Moment bounds for a linear bridge between two t₂g³ ions

The cluster has eight orbitals and 10 electrons, with model parameters in eV:
- ions A and B: orbitals xz, yz and xy at ε = −6.8, with xz raised by 0.3; U = 5, J = 0.8
- ligand L: orbitals x and y at ε = 0; no interaction
Each atom has Σ εᵢnᵢ + U Σ nᵢ↑nᵢ↓, plus Kanamori's (U − 5J/2)nᵢnⱼ − 2J Sᵢ·Sⱼ + J(c†ᵢ↑c†ᵢ↓cⱼ↓cⱼ↑ + h.c.) for each pair of its orbitals. The hopping −t Σσ (c†ᵢσ cⱼσ + h.c.) has t = 0.4 for A(xz)–L(x), A(yz)–L(y), B(xz)–L(x) and B(yz)–L(y).

E(S) is this finite model's lowest energy with total spin S, measured from −24.6 eV, the rounded minimum without hopping. Do high-degree operators on single atoms or bilinears between atoms give the better lower bound?

Bounds are rounded outwards (lower ones down, upper ones up). Gaps and percentages come from the printed numbers, and those marked ≤ are rounded up.

Writing n(s) for n electrons with spin s, the interacting atoms have these lowest energies at and near their fillings:
- A and B: 2(0) at −9.4; 2(1) at −11; 3(1/2) at −9.954; 3(3/2) at −12.3; 4(0) at −5.830; 4(1) at −7.3

Without hopping, a lowest state has 3(3/2) on A, 4(0) on L and 3(3/2) on B, at −12.3 − 12.3. With it, numerical eigenvectors give E(0) ≤ −0.12450, E(1) ≤ −0.12421, E(2) ≤ −0.12363 and E(3) ≤ −0.1227. For certified lower bounds we minimize ⟨H⟩ over symmetric moments that make ⟨X†Y⟩ positive semidefinite for X and Y in one list for the whole cluster, in a state annihilated by Σnᵢ − 10, by the total Sᶻ − S and S⁺, and by operators that lead to an impossible sector. The list always has 1, c, c† and the bilinears within each atom.

One route adds the bilinears between atoms, which gives the D, Q and G conditions. The other makes each interacting atom's density matrix positive, and adds the spin-½ parts of its cubic operators c†cc and quintic ones c†c†ccc, with adjoints, in which just one orbital, a hopping one, appears an odd number of times. For example, with A's orbitals numbered in order, the commutator of c₁↑ with that atom's energy is −6.5c₁↑ + 5n₁↓c₁↑ + 2.6n₂↑c₁↑ + 3.4n₂↓c₁↑ − 0.8S⁻₂c₁↓ + 0.8c†₁↓c₂↓c₂↑ + 2.6n₃↑c₁↑ + 3.4n₃↓c₁↑ − 0.8S⁻₃c₁↓ + 0.8c†₁↓c₃↓c₃↑. Spin dressing adds Sᶻc↑ + S⁻c↓, with an ion's spin and another atom's hopping electron.

constraints | moments for each S | seconds | E(0) ≥ | E(1) ≥ | E(2) ≥ | gap/|E(0)|
atomic density matrices | 103, 208, 208 | 0.9 | −0.253 | −0.2136 | −0.1698 | 103%
those + cubic | 187, 376, 376 | 1.3 | −0.1274 | −0.1270 | −0.1256 | 2.3%
those + cubic + quintic | 909, 1820, 1820 | 28 | −0.1270 | −0.1267 | −0.1252 | 2.0%
DQG | 158, 366, 366 | 1.3 | −0.12490 | −0.12441 | −0.12365 | 0.32%
DQG + atomic density matrices | 187, 426, 426 | 2.8 | −0.12490 | −0.12441 | −0.12365 | 0.32%
both routes | 965, 1982, 1982 | 28 | −0.12467 | −0.12439 | −0.12365 | 0.14%
both + spin dressing | 1126, 2345, 2345 | 45 | −0.12454 | −0.12427 | −0.12365 | 0.032%

For the singlet, which hopping takes down to −0.125 eV, DQG ends within 0.4 meV, while the atomic route leaves 2.5 meV. These are some uncertified optimal moments for S = 0, each rounded on its own, where a hop is Σσ (c†c + h.c.).

mean of | first row | with cubic | DQG | last row | trial state, symmetrized
electrons in A(xz) | 1.000 | 1.002 | 1.006 | 1.006 | 1.006
electrons in A(yz) | 1.010 | 1.010 | 1.006 | 1.006 | 1.006
electrons in A(xy) | 1.015 | 1.000 | 1.000 | 1.000 | 1.000
electrons in L(x) | 1.975 | 1.988 | 1.989 | 1.989 | 1.989
electrons in L(y) | 1.975 | 1.987 | 1.987 | 1.987 | 1.987
spin squared on A | 3.707 | 3.727 | 3.728 | 3.729 | 3.729
hop A(xz)–L(x) | 0.312 | 0.158 | 0.152 | 0.151 | 0.151
hop A(yz)–L(y) | 0.312 | 0.162 | 0.161 | 0.160 | 0.160
spin product of A and B | −3.698 | −3.723 | −3.719 | −3.720 | −3.720

Scaling every hopping changes the comparison as follows.

S | factor | E(S) ≤ | with cubic | gap | DQG | gap
0 | 0.25 | −0.007774 | −0.00792 | 1.9% | −0.007777 | ≤0.04%
0 | 0.5 | −0.031102 | −0.03170 | 1.9% | −0.031129 | ≤0.09%
0 | 2 | −0.4992 | −0.5175 | 3.7% | −0.5050 | 1.2%
0 | 4 | −2.0093 | −2.151 | 7.1% | −2.0660 | 2.8%
1 | 0.25 | −0.007772 | −0.00791 | 1.8% | −0.007775 | ≤0.04%
1 | 0.5 | −0.031083 | −0.03163 | 1.8% | −0.031097 | ≤0.05%
1 | 2 | −0.4950 | −0.5139 | 3.8% | −0.4980 | 0.61%
1 | 4 | −1.9576 | −2.121 | 8.3% | −1.9885 | 1.6%
2 | 0.25 | −0.007770 | −0.007843 | 0.94% | −0.007772 | ≤0.03%
2 | 0.5 | −0.031046 | −0.03138 | 1.1% | −0.031049 | ≤0.01%
2 | 2 | −0.48646 | −0.5029 | 3.4% | −0.48676 | 0.062%
2 | 4 | −1.8510 | −2.006 | 8.4% | −1.8541 | 0.17%